Klein–Gordon levels of a spinless particle in the Gaussian well, from both sides

In the continuum in three dimensions (ħ = c = 1, unit mass), (E − V)²ψ = (1 − ∇²)ψ with V = −0.8e^(−0.005r²). Bound the lowest positive E for ℓ = 0, ℓ = 1 and ℓ = 2. Errors are relative to the binding energy 1 − E.

Bounds are rounded outwards (lower ones down, upper ones up). Errors come from the printed numbers.

In each sector, and for any φ(r), completing a square gives 1 − ∇² ≥ M = 1 + φ′ + (2ℓ + 2)φ/r − φ². A solution needs (E − V)² ≥ M somewhere, and V ≤ 0, so E ≥ inf L with L = V + √M. From above, a trial energy E < 1 is at or above the level once ⟨(E − V)²⟩ ≥ 1 + ⟨p²⟩ in some state, so any reduced radial function u gives E ≤ ⟨V⟩ + √(1 + ⟨p²⟩ − ⟨V²⟩ + ⟨V⟩²). From a simple start, and with coefficients from convex optimization, each step adds the term that does best and can be rounded and proved in interval arithmetic, with near ties going to the shorter formula. A few of the others, picked by rank, are compared with it, using unrounded and uncertified optima. The tables give L at a few radii, the lower bound's error, and the time to round and prove it. Errors are measured from the middle of a validated node count's interval.

Take ℓ = 0.
1. With φ = 0.3, M = 0.6/r + 0.91 and L ≥ 0.287, tightest at r ≈ 3.4.
2. Adding r/√(100 + r²) removes 92% of the error. That gain would be 87% as large with e^(−0.1r) and 33% with r/(25 + r²). The constant drops out. With φ = 0.92r/√(100 + r²), M = 1 + 2.76/√(100 + r²) − 0.8464r²/(100 + r²) − 0.92r²/(100 + r²)^(3/2) and L ≥ 0.3233, tightest at r ≈ 4.2.
3. Adding r/(25 + r²) removes 33% of the error. That gain would be 99% as large with r/√(4 + r²) and under 1% with a constant. With φ = 0.945r/√(100 + r²) − 0.14r/(25 + r²), M = 1 + 2.835/√(100 + r²) − 0.42/(25 + r²) − 0.893025r²/(100 + r²) + 0.2646r²/((25 + r²)√(100 + r²)) − 0.945r²/(100 + r²)^(3/2) + 0.2604r²/(25 + r²)² and L ≥ 0.3243, tightest at r ≈ 3.7.
4. Adding r e^(−0.1r) removes 62% of the error. That gain would be 64% as large with r/(100 + r²) and under 1% with e^(−2r). With φ = 0.9r/√(100 + r²) − 0.6r/(25 + r²) + 0.0252r e^(−0.1r), φ′ + 2φ/r = 1.8(150 + r²)/(100 + r²)^(3/2) − 0.6(75 + r²)/(25 + r²)² + 0.00252(30 − r)e^(−0.1r) and L ≥ 0.32553, tightest at r ≈ 1.5 and 4.9.
A node count gives 0.3262993 < E < 0.3262994.
step | L(0.8) | L(2.1) | L(3.6) | L(5.5) | L(8) | error | time
1 | 0.491 | 0.311 | 0.288 | 0.322 | 0.412 | 5.8% | 10 ms
2 | 0.3291 | 0.3268 | 0.3238 | 0.3255 | 0.3449 | 0.45% | 40 ms
3 | 0.3254 | 0.3250 | 0.3244 | 0.3269 | 0.3445 | 0.30% | 0.1 s
4 | 0.32609 | 0.32568 | 0.32595 | 0.32576 | 0.33512 | 0.11% | 0.1 s
u = r e^(−0.37r) has ⟨p²⟩ = 0.1369, ⟨V⟩ ≈ −0.7226 and ⟨V²⟩ ≈ 0.5288, so the root is about 1.0631 and E ≤ 0.341 (2.2%). u = r e^(−1.1√(r² + 144)) has ⟨p²⟩ ≈ 0.1256802, ⟨V⟩ ≈ −0.7333634 and ⟨V²⟩ ≈ 0.5405941, so the root is about 1.0596735 and E ≤ 0.326311 (0.0017%). The Schrödinger level, near 0.32942 with its rest mass, is too high by about 0.46%.

Take ℓ = 1.
1. With φ = 0.4, M = 1.6/r + 0.84 and L ≥ 0.37, tightest at r ≈ 4.7.
2. Adding r/(400 + r²) removes 99% of the error. That gain would be 87% as large with r e^(−0.5r). The constant drops out. With φ = 36.5r/(400 + r²), M = 1 + 182.5/(400 + r²) − 1405.25r²/(400 + r²)² and L ≥ 0.40524, tightest at r ≈ 5.4.
3. Adding r/(100 + r²) removes 84% of the error. That gain would be 97% as large with r/√(100 + r²). With φ = 37.9r/(400 + r²) − 0.402r/(100 + r²), M = 1 − 2.01/(100 + r²) + 189.5/(400 + r²) + 0.642396r²/(100 + r²)² + 30.4716r²/((100 + r²)(400 + r²)) − 1512.21r²/(400 + r²)² and L ≥ 0.405666, tightest at r ≈ 0 and 6.2.
A node count gives 0.40575014 < E < 0.40575015.
step | L(2) | L(3.3) | L(5) | L(6.9) | L(10) | error | time
1 | 0.496 | 0.393 | 0.371 | 0.405 | 0.515 | 6.0% | 10 ms
2 | 0.40634 | 0.40580 | 0.40527 | 0.40571 | 0.41082 | 0.086% | 40 ms
3 | 0.405719 | 0.405743 | 0.405698 | 0.405693 | 0.40704 | 0.014% | 0.1 s
u = r² e^(−0.46r) has ⟨p²⟩ = 0.2116, ⟨V⟩ ≈ −0.6782 and ⟨V²⟩ ≈ 0.4689, so the root is about 1.0967 and E ≤ 0.419 (2.2%). u = r² e^(−1.36√(r² + 225)) has ⟨p²⟩ ≈ 0.20864333, ⟨V⟩ ≈ −0.69175689 and ⟨V²⟩ ≈ 0.48264175, so the root is about 1.09751044 and E ≤ 0.4057536 (0.00058%).

Take ℓ = 2.
1. With φ = 0.5, M = 3/r + 0.75 and L ≥ 0.449, tightest at r ≈ 5.8.
2. Adding r/(400 + r²) removes 98% of the error. That gain would be 84% as large with r e^(−0.05r). The constant drops out. With φ = 37r/(400 + r²), M = 1 + 259/(400 + r²) − 1443r²/(400 + r²)² and L ≥ 0.48101, tightest at r ≈ 6.3.
3. Adding r/(100 + r²) removes 80% of the error. That gain would be 95% as large with r/√(100 + r²). With φ = 38.45r/(400 + r²) − 0.436r/(100 + r²), M = 1 − 3.052/(100 + r²) + 269.15/(400 + r²) + 0.681904r²/(100 + r²)² + 33.5284r²/((100 + r²)(400 + r²)) − 1555.3025r²/(400 + r²)² and L ≥ 0.48153, tightest at r ≈ 0 and 7.0.
A node count gives 0.48166146 < E < 0.48166147.
step | L(3) | L(4.4) | L(6.1) | L(8) | L(10) | error | time
1 | 0.558 | 0.470 | 0.450 | 0.480 | 0.539 | 6.3% | 10 ms
2 | 0.48245 | 0.48160 | 0.48102 | 0.48174 | 0.48472 | 0.13% | 40 ms
3 | 0.48167 | 0.48167 | 0.48157 | 0.48160 | 0.48233 | 0.025% | 90 ms
u = r³ e^(−0.54r) has ⟨p²⟩ = 0.2916, ⟨V⟩ ≈ −0.6391 and ⟨V²⟩ ≈ 0.4190, so the root is about 1.1318 and E ≤ 0.493 (2.2%). u = r³ e^(−1.37√(r² + 225)) has ⟨p²⟩ ≈ 0.28758789, ⟨V⟩ ≈ −0.65069240 and ⟨V²⟩ ≈ 0.42875037, so the root is about 1.13235954 and E ≤ 0.4816672 (0.0011%).

Without the node counts, the best bounds above put the steps from one of these levels to the next between 0.07935 and 0.08023, and between 0.07577 and 0.07601.